Delsarte–Yudin bounds for 36 pure states on ℂP² with the flat-topped repulsion exp(−(r/0.7)⁸)

N = 36 pure states of a system with 3 levels act as classical particles. Unit vectors x and y have the distance r = √(1 − |⟨x,y⟩|²). The energy E sums exp(−(r/0.7)⁸) over all 630 pairs, and E₀ is its minimum. Particles may coincide.

Bounds are rounded outwards (lower ones down, upper ones up). Gaps and the slack on the trial come from the printed bounds.

Write exp(−(r/0.7)⁸) as f(t), with t = |⟨x,y⟩|². The zonal polynomials of ℂP² are P₁ = (3t − 1)/2, P₂ = (10t² − 8t + 1)/3, P₃ = (35t³ − 45t² + 15t − 1)/4, P₄ = (126t⁴ − 224t³ + 126t² − 24t + 1)/5, P₅ = (462t⁵ − 1050t⁴ + 840t³ − 280t² + 35t − 1)/6, … By the addition theorem, each structure factor S_k = 1 + (1/18) Σ_pairs P_k(t) is a sum of squares. For h = Σ c_k P_k,
E = 648 c₀ − 18 h(1) + Σ_pairs (f − h) + 18 Σ_(k≥1) c_k S_k,
so E₀ ≥ 648 c₀ − 18 h(1) if h ≤ f and c₁, c₂, … ≥ 0. Numerically f = 0.213 + 0.837 P₁ + 0.554 P₂ − 0.480 P₃ − 0.496 P₄ + 0.252 P₅ + 0.299 P₆ + … The negative P₃ term rules out h = f.

Linear programs find h, and interval arithmetic proves h ≤ f. The dual optimum (uncertified) gives a particle w partners at each contact point t, and its first negative S_k shows the least degree worth trying next.
degree | t (w) with w ≥ 0.01 | f(t) | lower bound | next S_k ≤ −0.002 (k ≤ 20) | seconds
1 | 0.314 (35) | 0.021 | 13.6 | S₂ = −5.1 | 0.05
2 | 0 (5), 0.316 (27.7), 1 (2.2) | 3×10⁻⁸, 0.022, 1 | 51.316 | – | 0.02

The best of 300 descents puts the particles on 12 sites, to within r = 0.02: 12 sites holding 3. Pairs of sites lie at t = 0 (×12), 1/3 (×54). Its S_k start 0, 0, 3.5, 5.6, 0.22, 3.9. Its verified energy gives 51.316 ≤ E₀ ≤ 51.796. Relative to the upper bound, the gap is 74% at degree 1 and 0.93% at 2.

A short certificate is exactly
h = 0.1069 + 0.486 P₁ + 0.407 P₂,
with h ≤ f proved on 16 subintervals. It has h(1) = 0.9999 against f(1) = 1, so E₀ ≥ 51.273. Its slack on the trial is 0.523. From unrounded values, the S_k supply under 0.1% of that. The table shares out the rest, assigning the trial's pairs to the nearest local minimum of f − h.
t | P₁, P₂ | f | h | pairs | share of slack
0 | −0.5, 0.333 | 3×10⁻⁸ | −0.0004 | 108 | 9.0%
0.316 | −0.026, −0.176 | 0.0224 | 0.0224 | 486 | 90.3%
1 | 1, 1 | 1.0000 | 0.9999 | 36 | 0.7%

The same h gives E₀ ≥ 0.05345N² − 0.49995N for every N.
N | lower | trial's sites × occupancy | upper
34 | 44.78 | 10×3 + 2×2 | 45.96
35 | 47.97 | 1×4 + 9×3 + 2×2 | 49.71
36 | 51.273 | 12×3 | 51.796
37 | 54.674 | 1×4 + 11×3 | 55.625
38 | 58.18 | 2×4 + 10×3 | 59.49

Must particles come close? If all pairs have r ≥ r₀, h ≤ f is only needed there, and degree 20 gives E ≥ 51.354 for r₀ = 0.02, E ≥ 51.553 for r₀ = 0.05 and E ≥ 52.273 for r₀ = 0.1. The last exceeds the upper bound, so every ground state has a pair with r < 0.1.